Free energy of the Ising model with couplings of both signs on the bilayer square lattice with two types of bond

The infinite bilayer square lattice has sites A and B in each cell (x,y). With a bare letter meaning cell 0, the bonds of type 1 are the translates of A–A(1,0), A–A(0,1) and A–B; those of type 2 are the translates of B–B(1,0) and B–B(0,1). Each site has a spin + or −, and δᵢⱼ is 1 for equal spins and 0 otherwise. The Boltzmann weight has a factor (5/3)^δᵢⱼ for each bond of type 1 and (1/2)^δᵢⱼ for each bond of type 2. Up to a shift of the energy's zero, that is H = −ΣJσᵢσⱼ with βJ₁ = 0.255 and βJ₂ = −0.347. Z sums these weights on a box of N sites with free boundaries. Bound p = lim (ln Z)/N, which is −βf per site.

Bounds are rounded outwards (lower ones down, upper ones up). Gaps and percentages come from the printed numbers.

Label sublattices by x + y mod 2, and give the states +, − independent probabilities (3/7, 4/7) on A₀; (4/13, 9/13) on A₁; (9/10, 1/10) on B₀; (1/12, 11/12) on B₁. By Gibbs–Bogoliubov, p is at least any state's entropy plus its mean log weight, here 0.4780 + 0.8033 ln(5/3) + (1/6) ln(1/2), so p ≥ 0.7728.

Order the sites by y, then x, then letter, and write the weight as a product of one factor W per site, which depends on that site and on a few earlier ones, its shield. Summing over the last site turns its W into a number R(shield), and so on backwards, so each site multiplies Z by between min R and max R. Moving a positive factor from some sites in one W to their translates in another leaves p unchanged, and can make R more even. Each site is numbered 0, and its shield 1, 2, … is the first k of its list, but always includes those before the semicolon, with which it interacts.
A: A(−1,0), A(0,−1); B(−1,0), B(0,−1), A(1,−1), B(1,−1), A(2,−1), B(2,−1), B(3,−1), B(−2,0), A(3,−1), A(−2,0)
B: A, B(−1,0), B(0,−1); B(1,−1), B(2,−1), A(1,−1), B(3,−1), B(−2,0), A(−1,0), A(2,−1), A(3,−1), A(−2,0)
Shield states are listed up to reversing all spins.

With nothing moved, only the sites that interact with site 0 matter.
A: W = (5/3)^(δ₀₁ + δ₀₂), so R(++) = 25/9 + 1 = 34/9, R(+−) = 2×5/3 = 10/3.
B: W = (5/3)^δ₀₁ · (1/2)^(δ₀₂ + δ₀₃), so R(+++) = 5/12 + 1 = 17/12, R(++−) = R(+−+) = 5/6 + 1/2 = 4/3, R(+−−) = 5/3 + 1/4 = 23/12.
Hence 10/3 × 4/3 ≤ e^(2p) ≤ 34/9 × 23/12, and 0.745 ≤ p ≤ 0.990.

At k = 4, move factors from 2,4 of A to 1,0 of B; 1,2 of B to 0,3 of A; 1,3 of B to 0,4 of A; 2,3 of B to 0,4 of B; 3,4 of B to 2,0 of B and 1,4 of A to 1,4 of B.
A: W = (5/3)^(δ₀₁ + δ₀₂) · (24/23)^(δ₁₄ + δ₂₄) · (7/8)^(δ₀₃ + δ₀₄), so R(++++) = 1225/529 + 576/529 = 1801/529, R(+++−) = 175/72 + 7/8 = 119/36, R(++−+) = 1400/529 + 504/529 = 1904/529, R(++−−) = 25/9 + 49/64 = 2041/576, R(+−++) = R(+−−−) = 245/184 + 40/23 = 565/184, R(+−+−) = R(+−−+) = 2×35/23 = 70/23.
B: W = (5/3)^δ₀₁ · (1/2)^(δ₀₂ + δ₀₃) · (23/24)^(δ₀₁ + δ₁₄) · (8/7)^(δ₁₂ + δ₁₃) · (5/4)^(δ₀₄ − δ₂₃) · (15/16)^(δ₀₂ − δ₃₄), so R(++++) = 0.500 + 1.068 = 1.568, R(+++−) = 1.697, R(++−+) = 1.573, R(++−−) = 1.675, R(+−++) = 1.166 + 0.548 = 1.714, R(+−+−) = 1.582, R(+−−+) = 1.710, R(+−−−) = 1.613.
Hence, rounding outwards, 70/23 × 1.567 ≤ e^(2p) ≤ 1904/529 × 1.714, and 0.781 ≤ p ≤ 0.910.

Next, arbitrary moved factors are optimized for each side separately, the lower one by a local search. The upper bound is then the Markov entropy decomposition, which replaces the entropy per site by that of a site given its shield. Gaps are relative to Δ = p − 0.7297, the gain over uniformly random states, which is 0.112 at the midpoint of the best bounds.
k | shield states | p ≥ | p ≤ | gap/Δ | time
2 | 6 | 0.745 | 0.990 | 219% | 0.05 s
3 | 8 | 0.745 | 0.913 | 150% | 0.05 s
4 | 16 | 0.791 | 0.884 | 83% | 0.07 s
5 | 32 | 0.818 | 0.861 | 38% | 0.07 s
6 | 64 | 0.827 | 0.856 | 26% | 0.1 s
8 | 256 | 0.836 | 0.849 | 12% | 0.1 s
10 | 1,024 | 0.836 | 0.848 | 11% | 0.7 s
12 | 4,096 | 0.8382 | 0.8459 | 6.9% | 24 s

Adding A(1,−1) for A and B(2,−1) for B at k = 5 divides the gap by 2.2, while adding B(−1,0) for A at k = 3 removes 31% of it. The table's lower bounds first beat the product state's at k = 4. The Bethe approximation, 0.8370, lies 1.1% of Δ below the best lower bound. At k = 8, the upper bound is 0.990 with nothing moved, no better with one-site factors, 0.851 with pairs, no better with triples and 0.849 with four-site factors, as with all factors.

The local distribution that attains the k = 12 upper bound has, uncertified, ⟨δᵢⱼ⟩ = 0.622 on type 1 and ⟨δᵢⱼ⟩ = 0.269 on type 2, against 0.536 and 0.167 in the product state. With the weight (1/2)^(δᵢⱼ) changed to w^(δᵢⱼ), the bounds on p are these.
w | product state ≥ | k = 8 ≥ | k = 8 ≤
1/5 | 0.738 | 0.623 | 0.775
1/3 | 0.743 | 0.726 | 0.786
2/5 | 0.750 | 0.771 | 0.804
1/2 | 0.772 | 0.836 | 0.849
3/5 | 0.822 | 0.8992 | 0.9053
2/3 | 0.874 | 0.9398 | 0.9450
4/5 | 0.966 | 1.0172 | 1.0224